The best order of 5 unequal screened charges in a linear harmonic trap

5 classical particles move on the x axis: 2 of kind A (charge q = 1, trap energy 0.5x²), 1 of kind B (charge q = 3, trap energy 1.5x²), 1 of kind C (charge q = 6, trap energy 3x²) and 1 of kind D (charge q = 9, trap energy 4.5x²). A pair at distance r adds qq′ exp(−r)/r. Find the order in the ground state, and enclose its energy E₀.

Bounds, including the cost of other orders, are rounded outwards (lower ones down, upper ones up), and the closest rival's energy down and its slack up. Percentages come from the printed bounds.

Clusters first. Write each trap energy as kx²/2. The k total 20, so Lagrange's identity bounds the trap energy below by Σ_pairs kk′r²/40, and each pair can be minimized alone.
pair | number | energy | best r | minimum
AA | 1 | (1/40)r² + exp(−r)/r | 2.007 | 0.1677
AB | 2 | (3/40)r² + 3 exp(−r)/r | 2.007 | 0.5030
AC | 2 | (3/20)r² + 6 exp(−r)/r | 2.007 | 1.0060
AD | 2 | (9/40)r² + 9 exp(−r)/r | 2.007 | 1.5090
BC | 1 | (9/20)r² + 18 exp(−r)/r | 2.007 | 3.0179
BD | 1 | (27/40)r² + 27 exp(−r)/r | 2.007 | 4.5269
CD | 1 | (27/20)r² + 54 exp(−r)/r | 2.007 | 9.0538
So E₀ ≥ 22.80. The sum of a triple's three such pair energies has the minimum (certified as below) ABA 1.368 (×1), ACA 2.394 (×1), ADA 3.408 (×1), ACB 5.114 (×2), ADB 7.162 (×2), ADC 12.718 (×2), BDC 19.835 (×1). Each pair lies in 3 triples, and dividing the total by 3 gives E₀ ≥ 25.66. The 5 clusters of 4, divided by 3, give 28.78.

In a fixed order each pair energy is convex in x′ − x, so it lies above its tangent at trial positions, a constant force qq′ e⁻ʳ(1 + r)/r². The particles then decouple. With G the net force on one from the others, minimizing kx²/2 − Gx gives E ≥ E_trial − Σ (kx − G)²/(2k) for that whole order. Take ABDCA at −2.75, −1.76, −0.3, 1.35, 2.62. For each later particle, a row gives the distance, the pair energy and the force on that particle.
A₁ | 0.99, 1.12599, 2.263 | 2.45, 0.317, 0.446 | 4.1, 0.02425, 0.03 | 5.37, 0.00087, 0.001
B₂ | 1.46, 4.29478, 7.236 | 3.11, 0.25814, 0.341 | 4.38, 0.00858, 0.011
D₃ | 1.65, 6.28527, 10.095 | 2.92, 0.16623, 0.223
C₄ | 1.27, 1.32676, 2.371
particle | G | kx | slack
A₁ | −2.74 | −2.75 | 5.00×10⁻⁵
B₂ | −5.325 | −5.28 | 0.000338
D₃ | −2.636 | −2.7 | 0.000228
C₄ | 8.095 | 8.1 | 2.08×10⁻⁶
A₅ | 2.606 | 2.62 | 9.80×10⁻⁵
The rows' pair energies sum to 1.46811 + 4.5615 + 6.4515 + 1.32676, and the trap adds 17.73235. The minimum for ABDCA is therefore in [31.5395, 31.5403].

trial for ABDCA | lower | upper | gap/E₀
equal spacing 1.3 from −2.8, matched to the equilibrium | 13 | 34 | 67%
equilibrium rounded to 0.1 | 30.82 | 31.63 | 2.6%
equilibrium rounded to 0.01 | 31.53951 | 31.54023 | 0.0023%
equilibrium rounded to 0.001 | 31.540135 | 31.540147 | 3.8×10⁻⁵%
Measured from the final upper bound, the cluster bounds leave 28%, 19% and 8.8%.

The closest rival, AACDB, taken at −2.83, −2.15, −1.06, 0.56, 2.11, has the unbalanced forces −0.035, 0.127, −0.17, −0.036, 0.084, so it can't go below its energy less its slack, 31.806 − 0.013 = 31.793. Certifying all 30 orders (up to reflection) at their equilibria, in interval arithmetic, took 0.06 s. The table has the lowest 14 and the highest two.
rank | order | spacings | E, at least
1 | ABDCA | 0.99, 1.46, 1.65, 1.27 | 31.540144
2 | AACDB | 0.69, 1.08, 1.62, 1.56 | 31.805
3 | AADCB | 0.70, 1.27, 1.61, 1.35 | 31.961
4 | ACDAB | 1.27, 1.65, 1.13, 0.82 | 32.131
5 | ABCDA | 0.98, 1.27, 1.61, 1.47 | 32.243
6 | AABDC | 0.67, 0.83, 1.40, 1.69 | 32.533
7 | ACADB | 1.26, 0.93, 1.06, 1.55 | 32.60
8 | ABADC | 0.97, 0.76, 1.09, 1.68 | 32.83
9 | ABDAC | 0.99, 1.46, 1.08, 0.96 | 32.88
10 | ADCAB | 1.47, 1.60, 0.96, 0.80 | 32.89
11 | ACBDA | 1.25, 1.18, 1.33, 1.46 | 33.16
12 | ADACB | 1.46, 1.06, 0.91, 1.34 | 33.20
13 | AADBC | 0.70, 1.26, 1.33, 1.21 | 33.34
14 | BADAC | 0.82, 1.13, 1.07, 0.96 | 33.48
29 | CAABD | 0.87, 0.44, 0.63, 1.30 | 37.36
30 | CBAAD | 1.17, 0.63, 0.44, 0.99 | 37.39
The first equilibrium's energy is at most 31.540145. So 31.540144 ≤ E₀ ≤ 31.540145, and the ground state is ABDCA. Any inequivalent order costs at least 0.26 more, about 0.82% of E₀.